Pairing of 20 active neutrons in the orbits above ⁴⁰Ca: quasi-spin bounds

Above a frozen core, the model keeps five levels (f7/2, p3/2, p1/2, f5/2, g9/2) at ε = 0, 2.1, 4, 6.5, 8.5 MeV, with room for Ω = 4, 2, 1, 3, 5 time-reversed pairs. All 20 neutrons are paired (seniority 0). With p_j pairs in level j, and S₊ = Σ S_j₊ creating a pair in any state,
H = 4.2 p₂ + 8 p₃ + 13 p₄ + 17 p₅ − G S₊S₋, G = 1.5 MeV.
Bound the lowest energy E in this sector.

Bounds are rounded outwards (lower ones down, upper ones up), and the terms that go into them to the safe side. Gaps come from the printed numbers, unless stated otherwise.

The levels are quasi-spins 2, 1, 1/2, 3/2, 5/2, with S_j₊S_j₋ = p_j(Ω_j − p_j + 1). The Fermi sea p = (4, 2, 1, 3, 0) gives E ≤ 55.4 − 1.5·(4·1 + 2·1 + 1·1 + 3·1) = 40.4. The total quasi-spin is ≤ 15/2, so its Casimir gives S₊S₋ ≤ 10·6 = 60 and E ≥ 55.4 − 1.5·60 = −34.6. The state φ that attains 60 fills each level to 2/3, and has energy (2/3)·140.4 − 90 ≤ 3.6.

Cauchy–Schwarz. Here the hole ordering S₊S₋ = S₋S₊ + 5 does better. With weights w = 0.23, 0.14, 0.08, 0.21, 0.34 of sum 1, S₋S₊ ≤ Σ S_j₋S_j₊/w_j, so H ≥ Σ f_j(p_j) − 7.5 with convex f_j:
f₁ = −(1.5/0.23)(p + 1)(4 − p), increments −13.0, 0, 13.0, 26.1
f₂ = 4.2 p − (1.5/0.14)(p + 1)(2 − p), increments 4.2, 25.6
f₃ = 8 p − (1.5/0.08)(p + 1)(1 − p), increments 26.8
f₄ = 13 p − (1.5/0.21)(p + 1)(3 − p), increments 5.9, 20.1, 34.4
f₅ = 17 p − (1.5/0.34)(p + 1)(5 − p), increments 3.8, 12.6, 21.4, 30.2, 39.1
The 10 smallest increments end at 25.6 (next: 26.1) and give p = (3, 2, 0, 2, 3), so E ≥ −26.09 + 8.4 − 18.75 + 4.57 + 15.7 − 7.5 ≥ −23.7.

Schur complement. The state φ draws 10 of 15 places without replacement, so its energy variance is (10·5/14)·[2051.28/15 − (140.4/15)²] ≤ 175.51. Orthogonal to φ the quasi-spin is ≤ 13/2, so S₊S₋ ≤ 9·5 and H ≥ 55.4 − 1.5·45 = −12.1. The lower root of (3.6 − E)(−12.1 − E) = 175.51 gives E ≥ −19.7.

Two-level pieces. Write H as a sum of four pieces, each with one step of the spectrum and a share of G, so that E is at least the sum of their minima. With q pairs above level k, a piece is tridiagonal in q, for two quasi-spins that Perron–Frobenius makes maximal.
k | piece | quasi-spins | q | lowest ≥
1 | 4.2 q − 0.285 S₊S₋ | 2, 11/2 | 6 to 10 | 11.43
2 | 3.8 q − 0.33 S₊S₋ | 3, 9/2 | 4 to 9 | 0.71
3 | 5 q − 0.48 S₊S₋ | 7/2, 4 | 3 to 8 | −5.11
4 | 4 q − 0.405 S₊S₋ | 5, 5/2 | 0 to 5 | −13.21
Piece 1 has diagonal (13.8, 17.715, 22.77, 28.965, 36.3) and off-diagonal −0.285·(√140, √192, √162, √80). Shifted by −11.43, its pivots are 2.37, 1.49, 0.852, 2.08, 22 > 0.
Piece 2 has diagonal (5.3, 7.45, 10.92, 15.71, 21.82, 29.25) and off-diagonal −0.33·(√150, √240, √252, √192, √90). Shifted by −0.71, its pivots are 4.59, 3.18, 1.99, 1.24, 4.23, 26 > 0.
Piece 3 has diagonal (3, 4.64, 8.2, 13.68, 21.08, 30.4) and off-diagonal −0.48·(√140, √240, √270, √224, √120). Shifted by 5.11, its pivots are 8.11, 5.77, 3.73, 2.12, 1.81, 20 > 0.
Summing all four, E ≥ −6.18.

Barta. No off-diagonal element of H is positive, so E is at least the least local energy Hψ/ψ of any ψ > 0. With the amplitude Π x_j^p_j on each placement of the 10 pairs, Hψ/ψ = Σ 2ε_j p_j − G[10 + (Σ p_j/x_j)(Σ (Ω_j − p_j) x_j)]. For x = 1, 0.875, 0.771, 0.619, 0.496, the five lowest of the 71 fillings p and the highest are
(4, 2, 1, 0, 3): 67.4 − 1.5·(10 + 13.632·2.849) ≥ −5.86
(4, 2, 0, 0, 4): 76.4 − 1.5·(10 + 14.351·3.124) ≥ −5.85
(4, 2, 1, 3, 0): 55.4 − 1.5·(10 + 12.43·2.48) ≥ −5.84
(0, 1, 1, 3, 5): 136.2 − 1.5·(10 + 17.3671·4.875) ≥ −5.80
(4, 1, 0, 0, 5): 89.2 − 1.5·(10 + 15.224·3.503) ≥ −5.80
(2, 2, 1, 3, 2): 89.4 − 1.5·(10 + 14.462·3.488) ≥ −1.27
So E ≥ −5.86.

The projected BCS state (S₁₊ + 0.85 S₂₊ + 0.73 S₃₊ + 0.58 S₄₊ + 0.47 S₅₊)¹⁰|0⟩/10! has a squared norm of about 1.84, the t¹⁰ coefficient of (1 + t)⁴ (1 + 0.7225 t)² (1 + 0.5329 t) (1 + 0.3364 t)³ (1 + 0.2209 t)⁵. It has ⟨p⟩ ≈ 3.35, 1.57, 0.724, 1.85, 2.52 and, from unrounded values, Σ 2ε_j⟨p_j⟩ ≤ 79.1524 and ⟨S₊S₋⟩ ≥ 55.32682, so E ≤ 79.1524 − 1.5·55.32682 ≤ −3.837. Barta's least and greatest local energies Hψ/ψ for a converged ψ > 0 (71 components, 10 ms) give −3.848 ≤ E ≤ −3.847, with ⟨p⟩ ≈ 3.34, 1.57, 0.722, 1.83, 2.53. That upper bound is a gain of 44.247 MeV on the sea, of which this projected state misses 0.023%.

The column G = 1.5 gives the gap from each lower bound above to −3.847, as a share of that gain. The other two use their own gains, and retuned, unrounded bounds.
method | G = 0.375 | G = 1.5 | G = 6 | time
Casimir | 697% | 70% | 14% | <1 ms
Cauchy–Schwarz | 65% | 45% | 35% | 50 ms
Schur | 658% | 36% | 0.48% | <1 ms
two-level pieces | 111% | 5.3% | 0.24% | 50 ms
Barta | 80% | 4.5% | 0.25% | 30 ms